The Hartree–Fock weight in 2-chloropyrrole, from energy moments

2-Chloropyrrole, C₄H₄ClN, is the planar ring NH–C(Cl)–CH–CH–CH, numbered 1 to 5 in that order, with Cl6 on C2. The ring atoms lie on a circle in the yz plane, with z pointing from its centre to N1 and numbers increasing from +z towards +y, and outside bonds are radial. It has N1–C2 = 1.36, C2–C3 = 1.39, C3–C4 = 1.43, C4–C5 = 1.39, C5–N1 = 1.37, C2–Cl6 = 1.72, N–H = 1.01 and C–H = 1.09 Å. Ĥ is the Coulomb Hamiltonian of 8 π electrons (44 more are frozen) in 6 orbitals: π₁² π₂² π₃² π₄² of Hartree–Fock (RHF) in cc-pVDZ, and the 2 virtual π combinations closest to the STO-3G space. Its rounded integrals define a finite-basis problem, not the continuum one. Energies are in mEh, with totals counted from E(RHF) = −667.742 Eh. The Fock levels are π₁ −598 (42% on N1), π₂ −484 (80% on Cl6), π₃ −358 (35% on C4), π₄ −296 (34% on C5), π₅ 273 (32% on C2) and π₆ 352 (39% on C4). Percentages are uncertified weights of orbitals on atoms and, below, of vectors in excitations i → a of the RHF determinant (only the largest are listed).

ψ is the lowest of 105 ¹A′ states (in Cs), with energy E₀. Bound w = |⟨Φ|ψ⟩|², for the RHF determinant Φ, from its Lanczos coefficients a_k (diagonal) and b_k, which encode its energy moments, and a sharp floor under the second level. Bounds are rounded outwards. Widths are taken from the printed bounds; other table entries, intermediate steps and diagnostics use unrounded values.

As exceptions, (V/D)², the share of the variance and the share of the slack come from the printed numbers.

The second ¹A′ level (44% π₃ → π₅), rounded down, is β = 265. A verified Cholesky factorization of Ĥ − β plus a rank-one term proves that only ψ lies below it (this step needs the whole matrix, and is not timed below). So w is Φ's whole weight below 265. These are the heaviest excitations in ψ, each with the norm V and mean energy D of its part of ĤΦ, and the first-order weight (V/D)² (all uncertified):
excitation | coupling V | energy D | (V/D)² | weight in ψ
π₃ π₄ → π₅ π₆ | 86 | 820 | 0.011 | 0.014
π₄² → π₅² | 76 | 660 | 0.013 | 0.014
π₃² → π₆² | 70 | 895 | 0.0061 | 0.0064
π₁ π₄ → π₅ π₆ | 64 | 1086 | 0.0035 | 0.0062
π₄² → π₆² | 65 | 875 | 0.0055 | 0.0038

Their V² make up 66% of the variance, b₁² = 199.65². With a₁ = 0, Cantelli's inequality gives w ≥ 265²/(265² + 199.65²) ≈ 0.637. Next, a₂ = 881.84, so the Ritz values are 440.92 ∓ √(440.92² + 199.65²) = −43.10 and 924.94. As E₀ is below the first, averaging (Ĥ − 924.94)² in Φ gives w ≤ (199.65² + 924.94²)/968.04² ≈ 0.956 (Gauss). For the other side, the pivots of the Lanczos matrix minus β start from d₁ = −265, with d₂ = 881.84 − 265 + 199.65²/265 = 767.3. Closing the chain with a* = β + b₂²/d₂ = 265 + 324.19²/767.3 = 402.0 makes β an eigenvalue, with the levels −56.2, 265 and 1075.1 (Gauss–Radau) and the lowest eigenvector (1, −0.2817, 0.1993). No spectrum with these moments has less weight below β (Chebyshev–Markov–Stieltjes), so w ≥ 1/(1 + 0.2817² + 0.1993²) ≈ 0.893.

Repeating this for 7 steps (0.3 ms to find a_k and b_k), the lowest levels also enclose E₀ (Lehmann, Ritz). The last column uses the uncertified w = 0.94295:
k | a_k | b_k | d_k | a* | E₀ ≥ | E₀ ≤ | w ≥ | w ≤ | width/(1 − w)
1 | 0 | 200 | −265 | 115 | −150.5 | 0 | 0.637 | 1 | 6.4
2 | 882 | 324 | 767 | 402 | −56.3 | −43.0 | 0.893 | 0.956 | 1.1
3 | 1444 | 585 | 1042 | 593 | −48.6 | −46.4 | 0.933 | 0.947 | 0.25
4 | 1579 | 567 | 985 | 591 | −47.42 | −47.06 | 0.9410 | 0.9438 | 0.049
5 | 1519 | 501 | 928 | 536 | −47.226 | −47.174 | 0.94264 | 0.94313 | 0.0086
6 | 1593 | 955 | 1057 | 1128 | −47.205 | −47.188 | 0.94285 | 0.94303 | 0.0032
7 | 2061 | 735 | 934 | 844 | −47.1984 | −47.1943 | 0.942916 | 0.942968 | 0.00091

At k = 3, 71% of the slack is in the lower bound, whose spectrum puts 0.023 at 265. The true second level has 4.6×10⁻⁵, and the heaviest excited levels have 0.0065 at 617 (22% π₃ π₄ → π₅²), 0.0065 at 621 (17% π₁ → π₆) and 0.0060 at 940 (27% π₂ π₄ → π₅ π₆), uncertified. Lowering β to 109 or 15 would leave w ≥ 0.906 or 0.769. Knowing E₀ = −47.20 would give Eckart's w ≥ 265/312.20 ≈ 0.848, and Gordon's w ≤ 1/(1 + (47.20/199.65)²) ≈ 0.948, and then [0.9351, 0.9437] at k = 2, [0.9416, 0.9431] at k = 3 and [0.94273, 0.94298] at k = 4.